Raising a lower bound with batches of operators: 6 electrons in 6 orbitals of MnH₄⁺

MnH₄⁺, tetrahedral at the metal. Bond lengths in Å: Mn–H2, Mn–H3, Mn–H4, Mn–H5 1.67. We keep 6 electrons in 6 localized RHF/def2-SVP orbitals, and freeze the other 22. Filled in the mean field: 1 = σ(H2–Mn–H4), 2 = σ(H3–Mn–H5), 3 = σ′(H2–Mn–H4). Empty: 4 = σ*(H2–Mn–H4), 5 = σ*(H3–Mn–H5), 6 = dyz(Mn).

Let a_p and b_p remove an up and a down electron from orbital p, and E_pq = a_p†a_q + b_p†b_q. Then H = Σ h_pq E_pq + ½ Σ (pq|rs) (E_pq E_rs − δ_qr E_ps) is defined by these rounded integrals, with h_pq = h_qp and (pq|rs) = (qp|rs) = (rs|pq). Any others are set to zero. That can drop small repulsion integrals, apart from their mean field, which we add to h. With that and the rounding, this H is only a model of the active space. Energies are in millihartree.
h11 = −3007, h22 = −2911, h33 = −2448, h44 = −2497, h55 = −2363, h66 = −2963, h14 = 525, h25 = 608, h36 = 334
(11|11) = 555, (11|22) = 478, (11|33) = 403, (11|44) = 473, (11|55) = 393, (11|66) = 556, (22|22) = 555, (22|33) = 313, (22|44) = 393, (22|55) = 473, (22|66) = 556, (33|33) = 399, (33|44) = 392, (33|55) = 273, (33|66) = 368, (44|44) = 444, (44|55) = 329, (44|66) = 459, (55|55) = 444, (55|66) = 459, (66|66) = 675
(12|12) = 13, (13|13) = 89, (14|14) = 155, (15|15) = 9, (16|16) = 23, (23|23) = 2, (24|24) = 9, (25|25) = 155, (26|26) = 23, (34|34) = 107, (35|35) = 3, (36|36) = 50, (45|45) = 5, (46|46) = 28, (56|56) = 28
(11|14) = −136, (11|25) = −166, (11|36) = −69, (22|14) = −166, (22|25) = −136, (22|36) = −93, (33|14) = 10, (33|25) = −76, (44|14) = −62, (44|25) = −120, (44|36) = −30, (55|14) = −120, (55|25) = −62, (55|36) = −67, (66|14) = −188, (66|25) = −188, (66|36) = −121
(12|15) = −10, (12|24) = −10, (12|45) = 7, (13|16) = 14, (13|34) = 88, (13|46) = 39, (14|25) = 88, (14|36) = 77, (15|24) = 8, (15|45) = −6, (16|34) = 30, (16|46) = −3, (23|26) = −4, (23|35) = −2, (23|56) = 3, (24|45) = −6, (25|36) = 47, (26|35) = 3, (26|56) = −3, (34|46) = 36, (35|56) = −2

E₀ is the lowest energy of this finite-basis H for 6 electrons with total spin 0. ⟨H⟩ is linear in the moments γ_pq = ⟨E_pq⟩ and Γ(pq|rs) = ⟨E_pq E_rs⟩ − δ_qr γ_ps, the spin-free one- and two-electron reduced density matrices (RDMs). As H is real, we can take the state to be real, with γ_pq = γ_qp and Γ(pq|rs) = Γ(rs|pq) = Γ(qp|sr). Minimizing ⟨H⟩ over all values of the moments that meet a chosen set of necessary conditions is a semidefinite program, and gives a lower bound (the variational 2-RDM method, or bootstrap).

Our operators are the excitations E_pq, the triplet excitations M_pq = √6 b_p†a_q, the singlet pairs S_pq = b_q a_p + b_p a_q, the triplet pairs T_pq = √6 a_q a_p, the hole pairs S† and T†, and c_p = √2 a_p and c†. The square roots only clear fractions. Averaging a state over all directions of its spin leaves γ and Γ unchanged, so we always do so, for trial states too. Then γ and Γ determine the averages of our operators' products.

The N-representability conditions that we impose are:
- Sum rules, two for the number of electrons and one for the total spin: Σ γ_pp = 6, Σ_r Γ(pq|rr) = 5γ_pq and Σ_r Γ(pr|rq) = −γ_pq.
- Box bounds: 0 ≤ γ_pp ≤ 2, 0 ≤ Γ(pp|qq) ≤ 4, and any other γ is within ±1 and Γ within ±2.
- ⟨A†A⟩ ≥ 0 for each single operator A above.
- The square O†O has ⟨O†O⟩ ≥ 0 for every real combination O of the operators in a chosen basis, so that their moment matrix ⟨A†B⟩ is positive semidefinite. It has a block for each type of operator, and the constant 1 counts as type E. Complete blocks give the P (S, T), Q (S†, T†) and G (E, M) conditions.

This H is small enough to diagonalize, so we do that first. To make a trial state, we take the main kets of the exact lowest state, and optimize and round their amplitudes. This trial state, which we don't normalize, gives an upper bound. In its kets, pq creates the singlet pair a_p†b_q† + a_q†b_p†, and pp creates a_p†b_p†.
ψ = 100|11 22 33⟩ − 27|11 33 55⟩ − 22|22 33 44⟩ − 18|11 22 44⟩ − 17|11 22 36⟩ + 12|13 22 46⟩ − 7|11 22 66⟩ + 7|11 25 33⟩ + 7|33 44 55⟩ − 6|22 33 66⟩ + 6|22 36 44⟩ + 6|22 44 66⟩ + 5|11 36 55⟩ + 5|11 44 55⟩ − 4|11 25 36⟩ + 4|12 33 45⟩ − 4|13 46 55⟩ − 4|14 22 36⟩ − 3|11 25 44⟩ + 3|11 55 66⟩ + 3|14 22 33⟩ − 3|14 25 33⟩ + 3|25 36 44⟩ + 2|11 23 56⟩ + 2|13 25 46⟩ + 2|14 36 55⟩ − 2|36 44 55⟩ − 2|44 55 66⟩ − |12 36 45⟩
Its energy is U ≈ −10816.609, and its correlation energy, counted from its first ket, is 162. The orbitals hold 1.81, 1.83, 1.80, 0.23, 0.17 and 0.15 electrons, each rounded separately. By the gap we mean U minus the lower bound, and by a gain or loss a rise or fall of the lower bound. We also solve with complete blocks beforehand, and use that bound and E₀ to judge our progress and decide when to stop.

We start from the 50 operators that come nearest to annihilating ψ, and add 23 by a quick search that, after each solve, takes the candidate with the highest estimated gain per operator. That gives this basis:
Block E: E14, E15, E16, E22, E24, E25, E26, E33, E34, E35, E36, E44, E52, E56, E63, E66
Block M: M11, M12, M14, M15, M16, M22, M24, M25, M26, M34, M35, M36, M41, M43, M44, M46, M55, M66
Block S: S11, S16, S22, S25, S34, S44, S45, S55, S56, S66
Block S†: all but S15†, S22†, S24†, S26†, S35†, S45†, S55†, S56† and S66†
Block T: T14, T25, T36, T45, T46, T56
Block T†: T12†, T13†, T14†, T23†, T25†, T36†
Block c: c5, c6
Block c†: c1†, c2†, c3†
The bound is then −11172.

For a large molecule, one solve for each operator is too slow, so here we add batches of up to 6. A candidate is an operator or small group that would give its block a negative eigenvalue at the minimizer, and its square is that of the lowest eigenvector. In each round we shortlist up to 80 candidates, by cheap estimates that use ψ. Choices are made before rounding, and ties or very near ties are broken arbitrarily. Gains, losses and computed bounds follow from the rounded gaps, so a very small gain or loss shows as zero. Moments, matrix entries, weights and other diagnostics are each rounded from unrounded values, so they can disagree in the last digits, or show as zero when small. Numbers are computed in floating point unless they are called proved. Proved bounds are rounded outwards, and the windows between them come from the printed numbers, as do percentages. By the minimizer we mean the optimal moments, taken near their analytic centre if they aren't unique.

If a square averages to −v at the minimizer, forcing it up to zero should raise the bound by about kv²/2, where k is its stiffness. A new operator often gains more than that, since it allows other squares too. One extra solve gives the stiffness of every square: 1/k = gᵀ(∇²Φ)⁻¹g, where g is the gradient of that average with respect to the independent moments, and Φ = −μ Σ log det is the interior-point solver's barrier, summed over the blocks and scalar inequalities, at the central path's point with μ = gap/200.

Candidates can overlap, if they push the minimizer the same way. With C_ij = g_iᵀ(∇²Φ)⁻¹g_j, the overlap of two is C_ij/√(C_ii C_jj), and a batch's joint estimate is the maximum of w·v − wᵀCw/2 over weights w ≥ 0. We fill batches in several ways: by violation per operator, by estimate per operator, by whatever adds most to the joint estimate per operator, and by estimate within each of the two most promising blocks, if that gives a full batch that is new. To offset the factors √6, we divide the violations in blocks M, T and T† by 3 before comparing them. We then solve again for each batch and keep the best. The gains of single candidates and pairs are shown only for comparison, and the pairs are mostly those with the lowest and highest overlaps.

Round 1. The gap is 355.
The candidates in any of the batches:
add | lowest eigenvector of the enlarged matrix | eigenvalue −v | eigenvector's square in ψ | k | kv²/2 | gain
1 | 0.4 E25 + 0.4 E66 + 0.2 E52 − 0.7 + … | −0.43 | 0.077 | 440 | 41 | 68
E11 | 0.6 E11 − 0.4 E25 − 0.4 E52 − 0.3 E33 + … | −2.7 | 0.32 | 33 | 120 | 91
E32 | 0.7 E26 − 0.7 E32 + 0.3 E35 − 0.04 E56 | −1.5 | 0.08 | 38 | 43 | 15
E41 | 0.5 E41 + 0.5 E14 + 0.4 E25 − 0.3 E66 + … | −0.69 | 0.24 | 330 | 79 | 99
E54 | 0.7 E54 − 0.7 E15 − 0.03 E24 | −1.4 | 0.12 | 62 | 61 | 16
E55 | 0.7 E55 + 0.5 E36 + 0.4 E63 + 0.3 E14 + … | −2.8 | 0.31 | 22 | 86 | 53
M32 | 0.7 M26 + 0.7 M32 − 0.09 M35 | −5.0 | 0.27 | 4.4 | 55 | 14
M54 | 0.7 M54 + 0.7 M15 + 0.2 M12 + 0.1 M24 | −4.9 | 0.35 | 8.9 | 107 | 28
M61 | 0.7 M46 + 0.6 M61 − 0.2 M34 + 0.2 M16 + … | −4.6 | 2.0 | 3.0 | 32 | 13
M63 | 0.7 M25 − 0.6 M63 − 0.3 M66 + 0.2 M44 + … | −2.7 | 1.6 | 6.9 | 25 | 16
M64 | 0.7 M16 + 0.7 M64 − 0.2 M43 − 0.08 M46 + … | −4.9 | 0.31 | 2.7 | 32 | 12
M65 | 0.7 M65 − 0.7 M35 + … | −2.4 | 0.21 | 8.1 | 23 | 11
S13 | 0.8 S34 + 0.5 S16 + 0.4 S13 | −0.17 | 0.19 | 330 | 5 | 3
S14 | 0.7 S14 − 0.5 S55 − 0.5 S66 − 0.09 S22 + … | −5.4 | 0.14 | 9.2 | 134 | 39
S33 | 0.7 S33 + 0.6 S55 + 0.5 S22 + 0.09 S66 + … | −4.9 | 1.9 | 1.3 | 16 | 10
S36 | 0.7 S36 − 0.6 S22 + 0.2 S44 − 0.2 S11 + … | −3.7 | 1.5 | 7.7 | 53 | 21
S22† | 0.7 S22† − 0.5 S36† + 0.5 S33† + 0.2 S11† + … | −6.1 | 0.48 | 1.9 | 35 | 69
S55† | 0.7 S55† − 0.5 S14† + 0.5 S33† + 0.2 S25† + … | −4.8 | 1.5 | 3.4 | 39 | 57
S66† | 0.7 S14† − 0.6 S66† + 0.2 S36† + 0.04 S11† + … | −3.2 | 1.2 | 6.4 | 33 | 20
Some pairs of them:
one | other | overlap | gain from both
E11 | S13 | −0.23 | 93
E41 | M64 | −0.08 | 109
M61 | M64 | 0.97 | 13
M64 | S66† | 0.95 | 21
The batches:
filled by | candidates | sum of estimates | joint estimate | gain
most violated | S22†; S14; S33; S55†; S36; S66† | 310 | 222 | 155
highest estimates | S14; E11; M54; E55; E41; E54 | 587 | 407 | 242
best joint estimate | S14; E11; E41; M32; M54; S13 | 500 | 487 | 240
block E only | E11; E55; E41; E54; E32; 1 | 430 | 343 | 242
block M only | M54; M32; M64; M61; M63; M65 | 274 | 266 | 85
We keep the constant, E11, E32, E41, E54 and E55.

The dual solution is a certificate: it writes ⟨H⟩ as the bound plus nonnegative terms, such as weighted squares. A term's slack is its value in ψ, so the slacks add up to the gap and show where the bound, or ψ, falls short. In a tight certificate, an operator's square can therefore have a large weight only if the operator nearly annihilates ψ. A certificate's split into squares isn't unique, so squares that we quote in different places can come from different splits.

Round 2. The gap is 112.7.
Terms with most slack, taking at most one from each block: the square of S66 − 0.72 S25 + 0.71 S22 + 0.68 S11 + … with weight 7.6 has 13; the square of M25 − 0.32 M55 + 0.28 M11 − 0.25 M41 + … with weight 16 has 13; 6.0(2 + Γ(26|35)) has 12.
The candidates in any of the batches:
add | eigenvector | −v | in ψ | k | kv²/2 | gain
E53 | 0.6 E53 + 0.6 E35 + 0.6 E26 + 0.05 E56 + … | −2.1 | 0.64 | 24 | 53 | 15.0
E64 | 0.7 E64 − 0.7 E16 + … | −1.9 | 0.16 | 57 | 103 | 11.2
M21 | 0.7 M12 − 0.7 M21 + 0.04 M24 + … | −4.3 | 0.45 | 1.4 | 13 | 6.1
M52 | 0.8 M36 − 0.5 M52 + 0.3 M25 + 0.2 M14 + … | −2.6 | 1.0 | 13 | 44 | 19.3
M53 | 0.7 M35 − 0.6 M53 + 0.3 M26 | −4.1 | 1.6 | 2.3 | 19 | 10.7
M61 | 0.8 M46 + 0.6 M61 − 0.1 M34 + 0.09 M43 + … | −3.9 | 1.6 | 8.4 | 64 | 12.9
M63 | 0.8 M25 − 0.5 M63 + 0.2 M36 − 0.2 M41 + … | −2.6 | 1.4 | 13 | 44 | 14.5
M64 | 0.7 M64 + 0.7 M16 − 0.06 M43 − 0.03 M34 + … | −5.7 | 0.29 | 7.2 | 117 | 11.6
S12 | 0.9 S45 + 0.5 S12 | −0.33 | 0.23 | 64 | 3.5 | 4.5
S13 | 0.8 S34 + 0.6 S16 + 0.1 S13 | −0.033 | 0.044 | 1200 | 0.7 | 1.8
S14 | 0.7 S14 − 0.7 S66 − 0.06 S22 − 0.05 S55 + … | −3.9 | 0.08 | 16 | 122 | 14.7
S23 | 0.8 S56 + 0.6 S23 | −1.5 | 0.46 | 37 | 42 | 10.1
S33 | 0.6 S55 + 0.6 S33 + 0.4 S22 + 0.2 S66 + … | −4.2 | 1.4 | 3.5 | 31 | 16.9
S36 | 0.6 S55 − 0.6 S36 + 0.4 S22 + 0.3 S66 + … | −0.22 | 0.29 | 22 | 0.5 | 1.2
S22† | 0.7 S22† + 0.6 S33† + 0.4 S11† − 0.04 S14† + … | −4.6 | 0.27 | 2.3 | 24 | 13.4
S55† | 0.8 S33† + 0.6 S55† − 0.2 S11† + 0.1 S44† + … | −2.8 | 1.1 | 5.0 | 20 | 8.4
S66† | 0.8 S14† − 0.6 S66† − 0.2 S33† + 0.2 S36† + … | −2.9 | 1.0 | 17 | 71 | 17.6
Some pairs of them:
one | other | overlap | gain from both
M21 | S12 | −0.11 | 10.5
M52 | S66† | 0.05 | 37.2
M61 | M64 | 0.96 | 13.1
M64 | S14 | 0.96 | 15.0
The batches:
filled by | candidates | sum of estimates | joint estimate | gain
most violated | S22†; S33; S14; S66†; S55†; E53 | 321 | 197 | 58.6
highest estimates | S14; M64; E64; S66†; M61; E53 | 530 | 172 | 37.8
best joint estimate | S14; E53; S22†; S23; S12; M21 | 257.5 | 231 | 46.9
block S only | S14; S23; S33; S12; S13; S36 | 199.7 | 200 | 56.7
block M only | M64; M61; M63; M52; M53; M21 | 301 | 193 | 48.9
We keep E53, S14, S33, S22†, S55† and S66†. The new certificate has E53 in the square of E26 + 0.47 E56 + 0.41 E32 + 0.38 E53 + …, with weight 8.0, and its cross terms with E53 supply all of the coefficient 6 of Γ(26|35) in ⟨H⟩.

Round 3. The gap is 54.1.
Slack in each block or other part of the certificate, leaving out any that rounds to zero: E 20, M 22, S 2, S† 10.
The off-diagonal moments that lower the minimizer's energy most, relative to ψ, are γ36 = −0.34 (−0.28 in ψ; coefficient 668 in ⟨H⟩, counting every term with this moment), Γ(14|25) = −0.34 (−0.18 in ψ; coefficient 176 in ⟨H⟩), Γ(25|36) = −0.35 (−0.17 in ψ; coefficient 94 in ⟨H⟩) and Γ(14|36) = −0.44 (−0.34 in ψ; coefficient 154 in ⟨H⟩).
The candidates in any of the batches:
add | eigenvector | −v | in ψ | k | kv²/2 | gain
E12, E45 | 0.7 E12 + 0.7 E45 − 0.03 E15 − 0.03 E24 + … | −0.34 | 0.059 | 140 | 8.1 | 7.3
E21 | 0.7 E21 + 0.7 E54 − 0.03 E24 + … | −0.34 | 0.081 | 140 | 8.1 | 6.6
E23 | 0.7 E56 + 0.6 E23 + 0.2 E53 − 0.1 E32 + … | −0.21 | 0.055 | 140 | 3.1 | 4.1
E51 | 0.9 E24 + 0.4 E51 + 0.2 E54 + 0.2 E15 | −0.11 | 0.23 | 130 | 0.8 | 0.8
E65 | 0.7 E32 + 0.6 E65 + 0.3 E26 + 0.2 E35 + … | −0.14 | 0.12 | 120 | 1.2 | 1.9
M52 | 0.6 M25 + 0.5 M14 + 0.4 M36 − 0.4 M52 + … | −0.72 | 0.31 | 27 | 7.0 | 7.3
M64 | 0.7 M46 + 0.5 M64 − 0.5 M34 + 0.2 M43 + … | −0.14 | 0.073 | 32 | 0.3 | 1.1
S12 | 0.9 S45 + 0.5 S12 | −0.35 | 0.24 | 81 | 5.0 | 5.0
S13 | 0.7 S16 + 0.7 S34 + 0.1 S13 | −0.013 | 0.030 | 2000 | 0.2 | 0.3
S23 | 0.9 S56 + 0.4 S23 | −0.13 | 0.19 | 54 | 0.5 | 0.6
S26 | 0.9 S26 − 0.4 S56 | −0.021 | 0.094 | 150 | <0.1 | 0.0
S36 | 0.6 S44 + 0.6 S36 + 0.3 S33 + 0.2 S14 + … | −0.17 | 0.038 | 330 | 4.8 | 4.3
S46 | 0.7 S46 + 0.6 S34 − 0.4 S16 | −0.029 | 0.066 | 450 | 0.2 | 0.4
S45† | 0.9 S12† + 0.4 S45† | −0.40 | 0.20 | 89 | 7.1 | 6.4
Some pairs of them:
one | other | overlap | gain from both
E12, E45 | E21 | 0.95 | 7.5
E12, E45 | E51 | −0.34 | 10.2
E23 | S23 | 0.36 | 4.1
S12 | S45† | 0.86 | 6.4
The batches:
filled by | candidates | sum of estimates | joint estimate | gain
most violated | S45†; S12; E21; M52; E23; S36 | 35.1 | 26 | 20.4
highest estimates | E21; S45†; M52; S12; S36; E23 | 35.1 | 26 | 20.4
best joint estimate | E21; M52; S36; E23; S45†; M64 | 30.4 | 27 | 20.9
block E only | E21; E12, E45; E23; E65; E51 | 21.3 | 14 | 12.1
block S only | S12; S36; S23; S46; S13; S26 | 10.7 | 11 | 14.6
We keep E21, E23, M52, M64, S36 and S45†. The new certificate has E21 in the square of E21 + 0.87 E54 − 0.31 E15 − 0.13 E24, with weight 15, and its cross terms with E21 supply −3.9 of the coefficient −20 of Γ(12|24) in ⟨H⟩.

Round 4. The gap is 33.2.
Slack by part: E 15.5, M 7.2, S 2.7, S† 6.6, T 0.7, T† 0.5.
Terms with most slack: the square of E25 + 0.9 E14 + 0.78 E33 − 2.51 + … with weight 107 has 7; the square of M44 − 0.81 M36 + 0.26 M55 + 0.25 M11 + … with weight 15 has 5.
Off the diagonal, the energy is lowered most by γ36 = −0.32 (−0.28 in ψ; coefficient 668 in ⟨H⟩), Γ(14|25) = −0.29 (−0.18 in ψ; coefficient 176 in ⟨H⟩), Γ(14|36) = −0.45 (−0.34 in ψ; coefficient 154 in ⟨H⟩) and Γ(25|66) = 0.060 (0.029 in ψ; coefficient −376 in ⟨H⟩).
The candidates in any of the batches:
add | eigenvector | −v | in ψ | k | kv²/2 | gain
E13, E43, E46 | 0.8 E46 + 0.6 E13 + 0.2 E43 − 0.05 E16 + … | −0.20 | 0.035 | 200 | 4.0 | 7.4
E13, E46 | 0.7 E46 + 0.7 E13 − 0.2 E34 − 0.2 E16 | −0.14 | 0.055 | 200 | 2.0 | 2.8
E31, E64 | 0.7 E64 + 0.6 E31 + 0.3 E34 + 0.08 E16 | −0.13 | 0.11 | 240 | 2.0 | 2.4
E65 | 0.7 E26 + 0.4 E65 + 0.3 E32 − 0.3 E56 + … | −0.032 | 0.052 | 290 | 0.1 | 0.3
M63 | 0.5 M14 + 0.5 M22 − 0.5 M66 − 0.2 M63 + … | −0.062 | 0.053 | 100 | 0.2 | 0.4
S13, S46 | 0.8 S46 + 0.5 S34 + 0.3 S13 + 0.2 S16 | −0.11 | 0.015 | 590 | 3.6 | 4.5
T16†, T34†, T46† | 0.7 T34† + 0.6 T16† + 0.2 T46† + 0.1 T13† | −0.32 | 0.025 | 66 | 3.4 | 3.6
Some pairs of them:
one | other | overlap | gain from both
E13, E43, E46 | E31, E64 | 0.92 | 11.4
E13, E43, E46 | T16†, T34†, T46† | 0.87 | 9.5
E13, E46 | M63 | −0.40 | 4.6
E65 | M63 | 0.20 | 0.6
The batches:
filled by | candidates | sum of estimates | joint estimate | gain
most violated | E13, E46; E31, E64; S13, S46 | 7.6 | 7.2 | 8.2
highest estimates | S13, S46; E13, E43, E46; M63 | 7.8 | 10 | 10.9
best joint estimate | S13, S46; T16†, T34†, T46†; M63 | 7.2 | 11 | 10.4
block E only | E13, E43, E46; E31, E64; E65 | 6.1 | 4.4 | 11.6
We keep E13, E31, E43, E46, E64 and E65. To see why E34 and E43 go together, note that E34|11 22 44⟩ = E43|11 22 33⟩. These kets have amplitudes −18 and 100 in ψ, so they cancel in E34 + 0.18 E43. Its square averages to 0.028 in ψ, against 0.079 for E34 alone. The new certificate has E43 in the square of E34 + 0.72 E46 + 0.65 E13 + 0.4 E43 + …, with weight 63, and its cross terms with E43 supply 50 of the coefficient 107 of Γ(34|34) in ⟨H⟩.

Round 5. The gap is 21.62.
Terms with most slack: the square of E14 + 0.77 E33 + 0.75 E25 − 2.27 + … with weight 129 has 5; the square of M22 + 0.71 M25 + 0.38 M11 + 0.33 M36 + … with weight 12 has 1.1.
The candidates in any of the batches:
add | eigenvector | −v | in ψ | k | kv²/2 | gain
E12, E45 | 0.6 E45 + 0.6 E12 − 0.4 E21 − 0.4 E54 + … | −0.041 | 0.062 | 180 | 0.15 | 0.52
M13, M31 | 0.6 M31 + 0.5 M13 − 0.3 M16 + 0.3 M46 + … | −0.21 | 0.039 | 69 | 1.5 | 2.04
M31 | 0.6 M16 − 0.6 M31 + 0.4 M34 − 0.3 M64 + … | −0.11 | 0.039 | 94 | 0.57 | 0.84
M61 | 0.7 M34 + 0.7 M16 − 0.2 M43 − 0.2 M61 + … | −0.15 | 0.046 | 67 | 0.75 | 1.42
M63 | 0.6 M14 − 0.4 M44 + 0.3 M36 − 0.2 M63 + … | −0.054 | 0.029 | 200 | 0.29 | 0.40
S35 | S56 + 0.3 S35 | −0.0065 | 0.021 | 220 | <0.01 | 0.01
S26† | 0.9 S23† − 0.3 S26† | −0.020 | 0.027 | 190 | 0.04 | 0.05
S56† | S23† + 0.1 S56† | −0.018 | 0.024 | 150 | 0.02 | 0.04
T16†, T34†, T46† | 0.8 T34† + 0.5 T16† + 0.1 T46† + 0.05 T13† | −0.094 | 0.017 | 370 | 1.6 | 2.09
Some pairs of them:
one | other | overlap | gain from both
M13, M31 | M61 | 0.62 | 2.79
M31 | M61 | 0.70 | 1.64
M61 | M63 | −0.32 | 2.29
S26† | S56† | 0.78 | 0.15
The batches:
filled by | candidates | sum of estimates | joint estimate | gain
most violated | M61; M31; E12, E45; S26†; S56† | 1.53 | 1.1 | 2.52
highest estimates | M61; M13, M31; T16†, T34†, T46† | 3.85 | 2.3 | 3.08
best joint estimate | M61; M63; T16†, T34†, T46†; S35 | 2.64 | 3.0 | 3.45
We keep M61, M63, S35, T16†, T34† and T46†. Note that M34|13 22 46⟩ = M61|11 22 33⟩ and M34|14 22 36⟩ = −M61|11 22 33⟩. In ψ, |13 22 46⟩, |14 22 36⟩ and |11 22 33⟩ have amplitudes 12, −4 and 100, so they cancel in M34 − 0.16 M61. Its square averages to 0.20 in ψ, against 0.33 for M34 alone. The new certificate has M61 in the square of M16 + M34 + 0.7 M46 − 0.21 M61 + …, with weight 5.1, and its cross terms with M61 supply 6.6 of the coefficient 23 of Γ(16|16) in ⟨H⟩.

With 30 operators added, the bound is −10834.78 and the gap is 18.17. We stop here, because little is left to gain in this way.

Gains from completing one block: E → 1.58; M → 0.54; S → 0.12; S† → 0.12; T → 0.00; T† → 0.00.
Completing every block, which gives all of P, Q and G, would leave a gap of 16.18. Adding the T1 and T2 conditions as well, ⟨O†O + OO†⟩ ≥ 0 for every cubic O, would leave 4.05.

Call an orbital full if it holds over 1.5 electrons in ψ, empty if under 0.5, and otherwise half-full. This is what the bound loses when a whole class of operators is taken out of the basis, leaving aside the constant and any linear operators:
block | takes electrons from | puts them into | operators | loss
E | full | full | 8 | 365
E | empty | full | 9 | 922
E | full | empty | 5 | 664
E | empty | empty | 8 | 384
M | full | full | 3 | 2.96
M | empty | full | 9 | 9.56
M | full | empty | 5 | 7.21
M | empty | empty | 5 | 3.35
S | full, full | – | 3 | 4.51
S | empty, full | – | 6 | 2.17
S | empty, empty | – | 5 | 7.98
S† | – | full, full | 6 | 13.8
S† | – | empty, full | 5 | 5.30
S† | – | empty, empty | 5 | 7.04
T | empty, full | – | 3 | 0.11
T | empty, empty | – | 3 | 0.00
T† | – | full, full | 3 | 0.00
T† | – | empty, full | 5 | 1.17
T† | – | empty, empty | 1 | 1.09

The sum-of-squares certificate for the conditions that we chose, rounded to rational numbers and verified in exact arithmetic, proves E₀ ≥ −10834.79. These are some of its main squares:
weight | operator | slack
157 | E25 + 0.6 E55 + 0.48 E33 − 1.96 + … | 3.2
100 | E14 + 0.68 E44 + 0.68 E33 − 1.52 + … | 3.2
78 | E34 + 0.5 E46 + 0.5 E13 + 0.45 E16 + … | 1.1
54 | S13† + 0.89 S34† + 0.18 S46† + 0.04 S16† | 0.4
39 | S33† + 0.49 S14† + 0.34 S11† + 0.28 S44† + … | 0.4
22 | E22 + E55 − 0.27 E44 − 1.43 + … | 0.1
Note that S13†|13 22 46⟩ = −2 S46†|11 22 33⟩ and S13†|14 22 36⟩ = S46†|11 22 33⟩. In ψ, |13 22 46⟩, |14 22 36⟩ and |11 22 33⟩ have amplitudes 12, −4 and 100, so they cancel in S13† + 0.28 S46†. Its square averages to 0.015 in ψ, against 0.15 for S13† alone.
Note that S33†|11 22 44⟩ = S44†|11 22 33⟩. These kets have amplitudes −18 and 100 in ψ, so they cancel in S33† + 0.18 S44†. Its square averages to 0.034 in ψ, against 0.13 for S33† alone.
The sum E22 + E55 counts the electrons in σ(H3–Mn–H5) and σ*(H3–Mn–H5) together, and that number fluctuates much less than its parts: its variance is 0 in ψ, against 0.29 for E22 alone.

With the trial state, we have proved −10834.79 ≤ E₀ ≤ −10816.60, a window of 18.19, or 11% of ψ's correlation energy. Our earlier diagonalization gave E₀ ≈ −10818.81, so the lower bound is off by 15.98 and the upper by 2.21.